Casimir inequalities for the spin-(3/2, 2) Heisenberg bond-alternating chain

Each cell n ∈ ℤ has spins aₙ and bₙ of lengths 3/2 and 2 (ħ = 1), and

H = Σₙ [aₙ·bₙ + 2 bₙ·aₙ₊₁].

Bound the ground-state energy per cell, e, in exact rationals by adding angular momenta.

Bounds and percentage ranges are rounded outwards (lower ends down, upper ends up), but a fraction's decimal after ≈ is rounded to the nearest. The gap and percentages come from the printed bounds.

Averaged over n, let x = ⟨aₙ·bₙ⟩ and y = ⟨bₙ·aₙ₊₁⟩, so that e = x + 2y. A block here is two groups of spins, with one coupling inside each and one between them. The pairs in a group of total length A add up to [A(A + 1) − Σs(s + 1)]/2, and groups of lengths A ≥ B have a scalar product in [−B(A + 1), AB]. A block's lowest level is a linear inequality on the means, and a linear program combines these.

Single bonds give x ≥ −9/2 and y ≥ −9/2, so e ≥ −9/2 − 9 = −27/2 = −13.5.

Blocks of three spins:
- a₂·(b₁ + b₂) ≥ −3/2×(4 + 1), so x + y ≥ −15/2 (the last optimum had −9).
Then e = (x + y) + y ≥ −15/2 − 9/2 = −12. An optimal point is x = −3, y = −9/2. Such blocks of four, five or six gain nothing in x and y alone.

All two-group blocks of up to six among seven consecutive spins (ordered a₁, b₁, a₂, …), with 12 unknowns, stay at −12.

From above, take products of blocks in which two groups at full length are coupled to their least total spin. The projection theorem gives the moments, and a bond between blocks has their product. Periods of 1, 2, 3 and 4 cells were searched.
- Single spins, repeated every cell: point a₁ up and b₁ down. Then x = −3 and y = −3, so e ≤ −9.
- Pairs, repeated every cell: couple b₁ with a₂ to total spin ½, pointing up, so that ⟨b₁·a₂⟩ = −9/2, ⟨bᶻ₁⟩ = 1 and ⟨aᶻ₂⟩ = −1/2. Then x = −1/2 and y = −9/2, so e ≤ −19/2 = −9.5.
- Up to five spins, repeated every two cells: couple b₁ + b₂ (spin 4) with a₂ + a₃ (spin 3) to total spin 1, pointing up, so that, for example, ⟨b₁·a₂⟩ = −15/4, ⟨bᶻ₁⟩ = 5/4 and ⟨aᶻ₂⟩ = −3/4. Then x = (−15/16 − 15/4)/2 = −75/32 and y = −15/4, so e ≤ −315/32 ≈ −9.8438.

Numerically, locally translation-invariant density matrices on 6 spins certify e ≥ −11.213 (2 s for the best cluster tried), and a matrix-product state of bond dimension 32 certifies e ≤ −11.117 (0.6 s). The gap between the rational bounds −12 and −315/32 is 2.16, about 19% of |e| ≈ 11.117. By the numerical bounds, the rational lower bound's own error is 36 to 41% of that gap.

The matrix-product state has x = −3.046 and y = −4.036 (uncertified). Its excess over −12 is the sum of each inequality's slack times its multiplier:

inequality | slack | multiplier | product
x + y ≥ −15/2 | 0.418 | 1 | 0.418
y ≥ −9/2 | 0.464 | 1 | 0.464

These products, from the rounded means, add up to 0.882.

With coupling J on the y bonds, e = x + Jy. The inequalities above give:

J | optimal x, y | e ≥
0 to 1 | −9/2, −3 | −9/2 − 3J
1 to 4 | −3, −9/2 | −3 − (9/2)J